Certifying the spin gap of a C₁₂H₁₂ non-Kekulé diradical with one square in the Hubbard model

The molecule is C₁₂H₁₂, with the SMILES [CH2]C=CC1=CC(C(C=C)=C[CH2])=C1. Its 12 carbons, numbered in that order, have one π orbital each, and the 12 bonds are 1–2–…–9, 10–11, 4–12, 6–12 and 7–10. The Hamiltonian is H = −t Σ hᵢⱼ + U Σ nᵢ↑nᵢ↓, where hᵢⱼ = Σσ (c†ᵢσ cⱼσ + h.c.) hops along a bond. Here t = 1 and U = 1.5, so energies are in units of t.

For 12 π electrons in this finite lattice model, E(S) is the lowest energy with total spin S. Which spin lies lowest, and by how much?

Bounds are rounded outwards (lower ones down, upper ones up). Gaps and ratios come from the rounded numbers.

The Hückel levels are ±2.356, ±1.805, ±1.366, ±1, ±0.571 and 0 (twice), so 12 free electrons leave an open shell, with two in the two orbitals at 0. That level is spanned by |1⟩ − |3⟩ + |5⟩ − |7⟩ + |9⟩ + |11⟩ and |5⟩ − |12⟩. Atoms 1, 3, 5, 7, 9, 11 and 12 form one sublattice, against five in the other, so Lieb's theorem gives S = 1, but not the size of the gap. The table has the first four of the seven possible spins.

S | multiplets | free electrons | E(S) ≤ (Lanczos vector)
0 | 226,512 | −14.20 | −10.389
1 | 382,239 | −14.20 | −10.502
2 | 196,625 | −13.05 | −9.630
3 | 44,044 | −11.05 | −8.206

The trial states suggest Δ = E(0) − E(1) ≈ 0.113, but a positive lower bound on Δ needs a lower bound on E(0) above −10.502. We minimize ⟨H⟩ over moments for which ⟨A†B⟩ is a positive semidefinite matrix, and verify the dual solution in interval arithmetic. The sector enters as ⟨A†Z⟩ = 0 for Z = Σnᵢ − 12 and the total Sᶻ − S and S⁺, which annihilate a multiplet's top state. Moments are averaged over particle–hole conjugation and the four permutations of the atoms that preserve H. Rung 0 draws A and B from 1, cᵢσ, nᵢ, nᵢ↑nᵢ↓, cᵢ↑cᵢ↓ and the spins Sᵢ, and each later rung adds a family, all together with adjoints, spin-rotated images and i ↔ j.

rung | added | moments | seconds | E(0) ≥ | E(1) ≥ | Δ ≥ | Δ ≤
0 | – | 190 and 335 | 0.2 | −14.196 | −14.196 | −3.694 | 3.807
1 | nᵢ↓cᵢ↑ on the 12 atoms | 246 and 452 | 0.3 | −11.044 | −10.826 | −0.542 | 0.437
2 | Sᶻᵢcⱼ↑ + S⁻ᵢcⱼ↓ on the 12 bonds | 427 and 842 | 1 | −10.714 | −10.641 | −0.212 | 0.252
3 | Sᶻᵢcₖ↑ + S⁻ᵢcₖ↓ on the 13 pairs i, k two bonds apart | 729 and 1488 | 3.3 | −10.622 | −10.587 | −0.120 | 0.198
4 | nᵢcⱼ↑ on the 12 bonds | 1090 and 2256 | 12 | −10.610 | −10.575 | −0.108 | 0.186
5 | c†ⱼ↓cᵢ↑cᵢ↓ on the 12 bonds | 1545 and 3209 | 24 | −10.580 | −10.547 | −0.078 | 0.158

No rung proves Δ > 0: the last leaves 0.191 between the bounds on E(0), which is 1.7 times the expected gap. The differences of each rung's two lower bounds, −0.218, −0.073, −0.035, −0.035 and −0.033 from rung 1 on, are only estimates, and rungs 1, 2, 3, 4 and 5 have the sign opposite to the trial states'.

Fixing Sᶻ = 0 alone could never prove this order, since the triplet has such a component too. At rung 3 the bound with no condition on the spin is −10.642, against −10.622 for S = 0.

Some uncertified moments at rung 5, beside the symmetry-averaged trial states', are:

moment | S = 0, optimum | S = 0, trial | S = 1, optimum | S = 1, trial
⟨Sᶻ₁⟩ | 0.000 | 0.000 | 0.126 | 0.126
⟨Sᶻ₂⟩ | 0.000 | 0.000 | −0.030 | −0.036
⟨Sᶻ₃⟩ | 0.000 | 0.000 | 0.121 | 0.129
⟨Sᶻ₄⟩ | 0.000 | 0.000 | −0.042 | −0.054
⟨Sᶻ₅⟩ | 0.000 | 0.000 | 0.296 | 0.301
⟨Sᶻ₆⟩ | 0.000 | 0.000 | −0.046 | −0.059
⟨Sᶻ₇⟩ | 0.000 | 0.000 | 0.110 | 0.121
⟨Sᶻ₈⟩ | 0.000 | 0.000 | −0.030 | −0.035
⟨h₁₂⟩ | 1.553 | 1.548 | 1.556 | 1.583
⟨h₂₃⟩ | 1.047 | 1.059 | 1.043 | 1.022
⟨h₃₄⟩ | 1.258 | 1.222 | 1.259 | 1.280
⟨h₄₅⟩ | 0.875 | 0.889 | 0.870 | 0.863
⟨h₅₆⟩ | 0.933 | 0.993 | 0.930 | 0.935
⟨h₆₇⟩ | 1.088 | 0.961 | 1.087 | 1.092
⟨h₇₈⟩ | 0.944 | 0.972 | 0.933 | 0.924
⟨h₈₉⟩ | 1.602 | 1.579 | 1.611 | 1.624
electrons per orbital at −1.000 | 1.941 | 1.941 | 1.941 | 1.942
electrons per orbital at −0.571 | 1.912 | 1.917 | 1.888 | 1.918
electrons per orbital at 0.000 | 1.000 | 1.000 | 1.000 | 1.000
electrons per orbital at 0.571 | 0.088 | 0.083 | 0.112 | 0.082

For other values of U the first rungs give these lower bounds on Δ.

U | E(1) ≤ | E(0) ≤ | difference | rung 1 | rung 2 | rung 3 | rung 4
1 | −11.616 | −11.538 | 0.078 | −0.353 | −0.137 | −0.075 | −0.066
2 | −9.504 | −9.359 | 0.145 | −0.722 | −0.286 | −0.165 | −0.151
4 | −6.575 | −6.372 | 0.203 | −1.189 | −0.470 | −0.256 | −0.244
8 | −3.823 | −3.738 | 0.085 | −1.222 | −0.443 | −0.186 | −0.179
16 | −2.015 | −1.978 | 0.037 | −0.828 | −0.267 | −0.077 | −0.074